CH₃ torsion in thioanisole: the A–E splitting

The CH₃ group of thioanisole (SMILES CSc1ccccc1), with the dihedral C–C–S–C near 10°, turns about its C–S bond. In cm⁻¹, on 2π-periodic functions,

H = −5.28 d²/dφ² + V, V = 830(1 − cos 3φ)/2 − 65(1 − cos 6φ)/2.

V was fitted to MP2/def2-TZVP energies along a relaxed scan, and F = 5.28 comes from the reduced moment of inertia; the rounded numbers define H.

H mixes the waves exp(imφ) only within a class of m modulo 3. Let E_A and E_E be the lowest levels for m ≡ 0 and m ≡ 1, and bound δ = E_E − E_A. All claims are about this model, not about experiment.

Bounds, including derived ones, are rounded outwards (lower ones down, upper ones up). Widths, ratios and the difference of two Ritz values come from the printed numbers.

With c = cos 3φ, V = 350 − 415c + 65c² ≥ 0. The positive function exp(bc) has local energy Hψ/ψ = V + 47.52(bc − b²(1 − c²)). At b = 1.66 that is 219.0539 − 336.1168c + 195.9461c², least at c = 0.858, so by Barta's inequality both levels are at least 74.91.

In plane waves the diagonal is 5.28m² + 382.5, and m is coupled to m ± 3 by −207.5 and to m ± 6 by 16.25. For E_E keep the 5 waves m = −5, −2, 1, 4, 7, whose diagonal entries are 514.5, 403.62, 387.78, 466.98, 641.22. The lowest eigenvector of this block is about (0.253, 0.573, 0.653, 0.404, 0.132), and gives E_E ≤ 86.9.

Since V ≥ 0 and E_E ≤ 86.9, on the omitted waves H − E_E is at least the diagonal matrix 5.28m² − 86.9, which is 251.02 at m = −8, 441.1 at m = 10, 551.98 at m = −11 and 805.42 at m = 13, and larger beyond. Eliminating them (a Schur complement) therefore takes at most Σₘ H_am H_mb/(5.28m² − 86.9) from the block, as a matrix in a and b. The corners lose 207.5²/251.02 + 16.25²/551.98 = 172.00 at m = −5 and 207.5²/441.1 + 16.25²/805.42 = 97.939 at m = 7; the off-diagonal entries beside them lose −13.4 and −7.64, and the diagonal loses 1.05 at m = −2 and 0.599 at m = 4. With 73.4 subtracted from its diagonal, the lowered block has the positive pivots 269.1, 189.2, 110.8, 63.47, 2.0. So E_E ≥ 73.4.

Keeping more waves of least |m| in each class gives:

waves | E_A | E_E | δ | width/final δ | time
1 | ≤ 382.5 | ≤ 387.8 | no bound | – | 2 ms
3 | [−246, 120] | [−4388, 123] | [−4508, 369] | 2.8×10⁷ | 7 ms
5 | [78.32, 85.73] | [73.4, 86.9] | [−13, 9] | 130000 | 20 ms
7 | [82.61, 82.77] | [82.53, 82.85] | [−0.24, 0.24] | 2800 | 30 ms
9 | [82.67316, 82.67377] | [82.6727, 82.6753] | [−0.0011, 0.0022] | 19 | 50 ms
11 | [82.6733352, 82.6733364] | [82.67350910, 82.67350975] | [0.0001727, 0.0001746] | 0.011 | 70 ms
13 | [82.673335445, 82.673335522] | [82.67350920, 82.67350937] | [0.00017367, 0.00017393] | 0.0015 | 100 ms
15 | [82.6733354561, 82.6733354564] | [82.6735092261, 82.6735092271] | [0.0001737697, 0.0001737710] | 7.5×10⁻⁶ | 100 ms

With 1 wave the omitted floor, 47.52 at |m| = 3, is not above the rounded upper bound 382.5, so E_A has no Schur bound. Barta's bound misses E_A by 7.8, or 45000 times δ, and the Schur bound overtakes it with 5 waves. The two levels' brackets separate with 11 waves. The difference of two Ritz values is no bound: with 9 waves it is 0.0015. For thioanisole the splitting is 5.2094 to 5.2096 MHz, 3.29×10⁻⁵ of the free rotor's value 5.28 cm⁻¹.

Changing one thing at a time:

change | waves | E_A | δ | lower end/0.0001737697
CD₃ (F = 2.67) | 19 | [58.802, 58.803] | [2.375×10⁻⁷, 2.376×10⁻⁷] | 0.00137
CT₃ (F = 1.81) | 23 | [48.402, 48.403] | [1.827×10⁻⁹, 1.828×10⁻⁹] | 1.05×10⁻⁵
cos 6φ term dropped | 17 | [96.231, 96.232] | [0.000100987, 0.000100988] | 0.581
coefficient 830 lowered to 710 | 15 | [74.248, 74.249] | [0.0005501, 0.0005502] | 3.17
coefficient 830 raised to 950 | 15 | [90.401, 90.402] | [5.900×10⁻⁵, 5.901×10⁻⁵] | 0.340

Without the term in cos 6φ H is Mathieu's operator with q = 830/47.52 ≈ 17.4663. The deep-well formula 285.12·√(2/π)·q^(3/4)·exp(−4√q) gives 0.0001068, which is 1.06 times the certified 0.000100987.

Gaps and ratios use the printed bounds unless stated. Intermediate decimals and uncertified values are each rounded from full precision. The final splitting is the row with 15 waves.